Local energies for the transverse-field Ising model on a graph of five sites and seven bonds

The bonds ⟨ij⟩ are 1–2, 1–3, 1–4, 2–5, 3–4, 3–5, 4–5. With Pauli matrices, H = Σ J ZᵢZⱼ − Σ h Xᵢ. Enclose the lowest eigenvalue E₀ for
  (a) J = 1; h = 2
  (b) J = −1; h = 3
  (c) J = −1; h = 2

Bounds are rounded outwards (lower ones down, upper ones up). Percentages come from the rounded numbers as printed.

(a) No off-diagonal element is positive, so by Perron–Frobenius some ground state is nonnegative and has every symmetry. Up to the site permutations (1 5) and (3 4), and flipping all spins, the amplitudes (with their weights) are ψ₁ on ↑↑↑↑↑ (2), ψ₂ on ↓↑↑↑↑ (4), ψ₃ on ↑↓↑↑↑ (2), ψ₄ on ↑↑↓↑↑ (4), ψ₅ on ↓↓↑↑↑ (4), ψ₆ on ↓↑↓↑↑ (8), ψ₇ on ↓↑↑↑↓ (2), ψ₈ on ↑↓↓↑↑ (4), ψ₉ on ↑↑↓↓↑ (2). The weight w counts the configurations that share an amplitude. H is symmetric for the squared norm Σ wψ², and ⟨H⟩ = Σ wψ(Hψ)/Σ wψ². On the amplitudes, H acts as
  (Hψ)₁ = 7ψ₁ − 4ψ₂ − 2ψ₃ − 4ψ₄
  (Hψ)₂ = −2ψ₁ + ψ₂ − 2ψ₅ − 4ψ₆ − 2ψ₇
  (Hψ)₃ = −2ψ₁ + 3ψ₃ − 4ψ₅ − 4ψ₈
  (Hψ)₄ = −2ψ₁ + ψ₄ − 4ψ₆ − 2ψ₈ − 2ψ₉
  (Hψ)₅ = −2ψ₂ − 2ψ₃ + ψ₅ − 4ψ₆ − 2ψ₉
  (Hψ)₆ = −2ψ₂ − 2ψ₄ − 2ψ₅ − 3ψ₆ − 2ψ₈
  (Hψ)₇ = −4ψ₂ − 5ψ₇ − 4ψ₈ − 2ψ₉
  (Hψ)₈ = −2ψ₃ − 2ψ₄ − 4ψ₆ − 2ψ₇ − 3ψ₈
  (Hψ)₉ = −4ψ₄ − 4ψ₅ − 2ψ₇ − ψ₉
The row sums are −3, −9, −7, −9, −9, −11, −15, −13, −11, so E₀ ≥ −15 (Gershgorin).

For any positive ψ, the lowest level is a weighted average of the entry-by-entry ratios Hψ/ψ, as the overlap of ψ with that nonnegative ground state shows. So the least ratio is a lower bound (Barta), while ⟨H⟩ is an upper bound. ψ = (2, 3, 3, 3, 3, 4, 6, 5, 4) gives Hψ = (−16, −35, −27, −35, −33, −40, −70, −55, −40), with ratios of about −8, −11.67, −9, −11.67, −11, −10, −11.67, −11, −10. The least gives E₀ ≥ −35/3 ≥ −11.6667, and ⟨H⟩ = (−64 − 420 − 162 − 420 − 396 − 1280 − 840 − 1100 − 320)/(8 + 36 + 18 + 36 + 36 + 128 + 72 + 100 + 32) = −2501/233 ≤ −10.7339.

ψ = (4, 7, 6, 7, 7, 8, 15, 11, 9) gives Hψ = (−40, −77, −62, −73, −69, −88, −165, −121, −95), with ratios of about −10, −11, −10.33, −10.43, −9.86, −11, −11, −11, −10.56. The least gives E₀ ≥ −11, and ⟨H⟩ = (−320 − 2156 − 744 − 2044 − 1932 − 5632 − 4950 − 5324 − 1710)/(32 + 196 + 72 + 196 + 196 + 512 + 450 + 484 + 162) = −6203/575 ≤ −10.7878.

Hence −11 ≤ E₀ ≤ −10.7878, a gap of 3.7% of the trial energy's depth below the best unsymmetrized configuration (at −5). Numerically (uncertified) E₀ ≈ −10.8026, so the lower bound has 93% of the slack.

(b) Now
  (Hψ)₁ = −7ψ₁ − 6ψ₂ − 3ψ₃ − 6ψ₄
  (Hψ)₂ = −3ψ₁ − ψ₂ − 3ψ₅ − 6ψ₆ − 3ψ₇
  (Hψ)₃ = −3ψ₁ − 3ψ₃ − 6ψ₅ − 6ψ₈
  (Hψ)₄ = −3ψ₁ − ψ₄ − 6ψ₆ − 3ψ₈ − 3ψ₉
  (Hψ)₅ = −3ψ₂ − 3ψ₃ − ψ₅ − 6ψ₆ − 3ψ₉
  (Hψ)₆ = −3ψ₂ − 3ψ₄ − 3ψ₅ − 2ψ₆ − 3ψ₈
  (Hψ)₇ = −6ψ₂ + 5ψ₇ − 6ψ₈ − 3ψ₉
  (Hψ)₈ = −3ψ₃ − 3ψ₄ − 6ψ₆ − 3ψ₇ + 3ψ₈
  (Hψ)₉ = −6ψ₄ − 6ψ₅ − 3ψ₇ + ψ₉
The row sums are −22, −16, −18, −16, −16, −14, −10, −12, −14, so E₀ ≥ −22.

ψ = (6, 4, 5, 4, 4, 3, 3, 3, 4) gives Hψ = (−105, −61, −75, −61, −61, −51, −39, −45, −53), with ratios −17.5, −15.25, −15, −15.25, −15.25, −17, −13, −15, −13.25. The least gives E₀ ≥ −35/2 = −17.5, and ⟨H⟩ = (−1260 − 976 − 750 − 976 − 976 − 1224 − 234 − 540 − 424)/(72 + 64 + 50 + 64 + 64 + 72 + 18 + 36 + 32) = −920/59 ≤ −15.5932.

ψ = (20, 12, 14, 11, 11, 9, 7, 8, 9) gives Hψ = (−320, −180, −216, −176, −170, −144, −112, −126, −144), with ratios of about −16, −15, −15.43, −16, −15.45, −16, −16, −15.75, −16. The least gives E₀ ≥ −16, and ⟨H⟩ = (−12800 − 8640 − 6048 − 7744 − 7480 − 10368 − 1568 − 4032 − 2592)/(800 + 576 + 392 + 484 + 484 + 648 + 98 + 256 + 162) = −5106/325 ≤ −15.7107.

Hence −16 ≤ E₀ ≤ −15.7107, a gap of 3.3% of the trial energy's depth below the best unsymmetrized configuration (at −7). Numerically E₀ ≈ −15.7202, so the lower bound has 97% of the slack.

(c) Now
  (Hψ)₁ = −7ψ₁ − 4ψ₂ − 2ψ₃ − 4ψ₄
  (Hψ)₂ = −2ψ₁ − ψ₂ − 2ψ₅ − 4ψ₆ − 2ψ₇
  (Hψ)₃ = −2ψ₁ − 3ψ₃ − 4ψ₅ − 4ψ₈
  (Hψ)₄ = −2ψ₁ − ψ₄ − 4ψ₆ − 2ψ₈ − 2ψ₉
  (Hψ)₅ = −2ψ₂ − 2ψ₃ − ψ₅ − 4ψ₆ − 2ψ₉
  (Hψ)₆ = −2ψ₂ − 2ψ₄ − 2ψ₅ − ψ₆ − 2ψ₈
  (Hψ)₇ = −4ψ₂ + 5ψ₇ − 4ψ₈ − 2ψ₉
  (Hψ)₈ = −2ψ₃ − 2ψ₄ − 4ψ₆ − 2ψ₇ + 3ψ₈
  (Hψ)₉ = −4ψ₄ − 4ψ₅ − 2ψ₇ + ψ₉
The row sums are −17, −11, −13, −11, −11, −9, −5, −7, −9, so E₀ ≥ −17.

ψ = (6, 3, 4, 3, 3, 2, 2, 2, 3) gives Hψ = (−74, −33, −44, −33, −31, −24, −16, −20, −25), with ratios of about −12.33, −11, −11, −11, −10.33, −12, −8, −10, −8.33. The least gives E₀ ≥ −37/3 ≥ −12.3334, and ⟨H⟩ = (−888 − 396 − 352 − 396 − 372 − 384 − 64 − 160 − 150)/(72 + 36 + 32 + 36 + 36 + 32 + 8 + 16 + 18) = −1581/143 ≤ −11.0559.

ψ = (15, 6, 8, 6, 5, 4, 3, 4, 4) gives Hψ = (−169, −68, −90, −68, −57, −46, −33, −38, −46), with ratios of about −11.27, −11.33, −11.25, −11.33, −11.4, −11.5, −11, −9.5, −11.5. The least gives E₀ ≥ −23/2 = −11.5, and ⟨H⟩ = (−5070 − 1632 − 1440 − 1632 − 1140 − 1472 − 198 − 608 − 368)/(450 + 144 + 128 + 144 + 100 + 128 + 18 + 64 + 32) = −1695/151 ≤ −11.2251.

Hence −11.5 ≤ E₀ ≤ −11.2251, a gap of 6.5% of the trial energy's depth below the best unsymmetrized configuration (at −7). Numerically E₀ ≈ −11.2382, so the lower bound has 95% of the slack.